The best order of 6 unequal ions in a linear harmonic trap

6 classical particles move on the x axis: 2 of kind A (charge q = 3, trap energy 1.5x²), 1 of kind B (charge q = 4, trap energy 2x²) and 3 of kind C (charge q = 9, trap energy 4.5x²). A pair at distance r adds qq′/r. Find the order in the ground state, and enclose its energy E₀.

Bounds, including the cost of other orders, are rounded outwards (lower ones down, upper ones up), and the closest rival's energy down and its slack up. Percentages come from the printed bounds.

Clusters first. Write each trap energy as kx²/2. The k total 37, so Lagrange's identity bounds the trap energy below by Σ_pairs kk′r²/74, and each pair can be minimized alone.
pair | number | energy | best r | minimum
AA | 1 | (9/74)r² + 9/r | 3.332 | 4.0514
AB | 2 | (6/37)r² + 12/r | 3.332 | 5.4018
AC | 6 | (27/74)r² + 27/r | 3.332 | 12.1541
BC | 3 | (18/37)r² + 36/r | 3.332 | 16.2054
CC | 3 | (81/74)r² + 81/r | 3.332 | 36.4622
So E₀ ≥ 245.78. The sum of a triple's three such pair energies has the minimum (certified as below) ABA 16.443 (×1), ACA 30.400 (×3), ACB 36.382 (×6), ACC 65.824 (×6), BCC 75.379 (×3), CCC 122.045 (×1). Each pair lies in 4 triples, and dividing the total by 4 gives E₀ ≥ 267.26. The 15 clusters of 4, divided by 6, give 284.62. The 6 clusters of 5, divided by 4, give 299.24.

In a fixed order each pair energy is convex in x′ − x, so it lies above its tangent at trial positions, a constant force qq′/r². The particles then decouple. With G the net force on one from the others, minimizing kx²/2 − Gx gives E ≥ E_trial − Σ (kx − G)²/(2k) for that whole order. Take ABCCCA at −4.24, −2.97, −1.4, 0.44, 2.34, 4.08. For each later particle, a row gives the distance, the pair energy and the force on that particle.
A₁ | 1.27, 9.44882, 7.44 | 2.84, 9.50704, 3.348 | 4.68, 5.76923, 1.233 | 6.58, 4.10334, 0.624 | 8.32, 1.08173, 0.13
B₂ | 1.57, 22.92994, 14.605 | 3.41, 10.55718, 3.096 | 5.31, 6.77966, 1.277 | 7.05, 1.70213, 0.241
C₃ | 1.84, 44.02174, 23.925 | 3.74, 21.65775, 5.791 | 5.48, 4.92701, 0.899
C₄ | 1.9, 42.63158, 22.438 | 3.64, 7.41758, 2.038
C₅ | 1.74, 15.51724, 8.918
particle | G | kx | slack
A₁ | −12.775 | −12.72 | 0.00050
B₂ | −11.779 | −11.88 | 0.0013
C₃ | −12.662 | −12.6 | 0.00021
C₄ | 3.778 | 3.96 | 0.0018
C₅ | 21.212 | 21.06 | 0.0013
A₆ | 12.226 | 12.24 | 3.3×10⁻⁵
The rows' pair energies sum to 29.91016 + 41.96891 + 70.6065 + 50.04916 + 15.51724, and the trap adds 103.90920. The minimum for ABCCCA is therefore in [311.9560, 311.9612].

trial for ABCCCA | lower | upper | gap/E₀
equal spacing 1.7 from −4.55, matched to the equilibrium | 299 | 315 | 5.1%
equilibrium rounded to 0.1 | 311.0 | 312.1 | 0.35%
equilibrium rounded to 0.01 | 311.9560 | 311.9612 | 0.0017%
equilibrium rounded to 0.001 | 311.960546 | 311.960582 | 1.2×10⁻⁵%
Measured from the final upper bound, the cluster bounds leave 21%, 14%, 8.8% and 4.1%.

The closest rival, AACCCB, taken at −4.26, −3.1, −1.62, 0.23, 2.11, 3.9, has the unbalanced forces 0.033, −0.013, 0.11, −0.219, 0.174, −0.085, so it can't go below its energy less its slack, 312.122 − 0.007 = 312.115. Certifying all 30 orders (up to reflection) at their equilibria, in interval arithmetic, took 0.04 s. The table has the lowest 14 and the highest two.
rank | order | spacings | E, at least
1 | ABCCCA | 1.27, 1.57, 1.84, 1.90, 1.74 | 311.960576
2 | AACCCB | 1.16, 1.48, 1.85, 1.88, 1.78 | 312.121
3 | ACCCAB | 1.74, 1.90, 1.84, 1.44, 1.21 | 312.501
4 | ACBCCA | 1.72, 1.46, 1.41, 1.89, 1.73 | 313.72
5 | ACACCB | 1.72, 1.36, 1.32, 1.87, 1.78 | 313.89
6 | ACCACB | 1.73, 1.89, 1.31, 1.34, 1.76 | 313.99
7 | ABCCAC | 1.27, 1.56, 1.82, 1.35, 1.44 | 315.43
8 | AACCBC | 1.16, 1.48, 1.83, 1.44, 1.55 | 315.44
9 | AABCCC | 1.12, 1.07, 1.45, 1.82, 2.01 | 315.48
10 | ABACCC | 1.24, 1.05, 1.34, 1.82, 2.01 | 315.71
11 | BACCAC | 1.21, 1.44, 1.82, 1.35, 1.44 | 315.97
12 | AACBCC | 1.15, 1.46, 1.41, 1.41, 1.99 | 316.15
13 | ABCACC | 1.27, 1.55, 1.30, 1.30, 1.99 | 316.21
14 | BAACCC | 1.17, 0.94, 1.33, 1.82, 2.01 | 316.38
29 | CAABCC | 1.37, 0.85, 0.91, 1.36, 1.97 | 322.86
30 | CBAACC | 1.49, 0.92, 0.82, 1.25, 1.97 | 323.06
The first equilibrium's energy is at most 311.960577. So 311.960576 ≤ E₀ ≤ 311.960577, and the ground state is ABCCCA. Any inequivalent order costs at least 0.16 more, about 0.051% of E₀.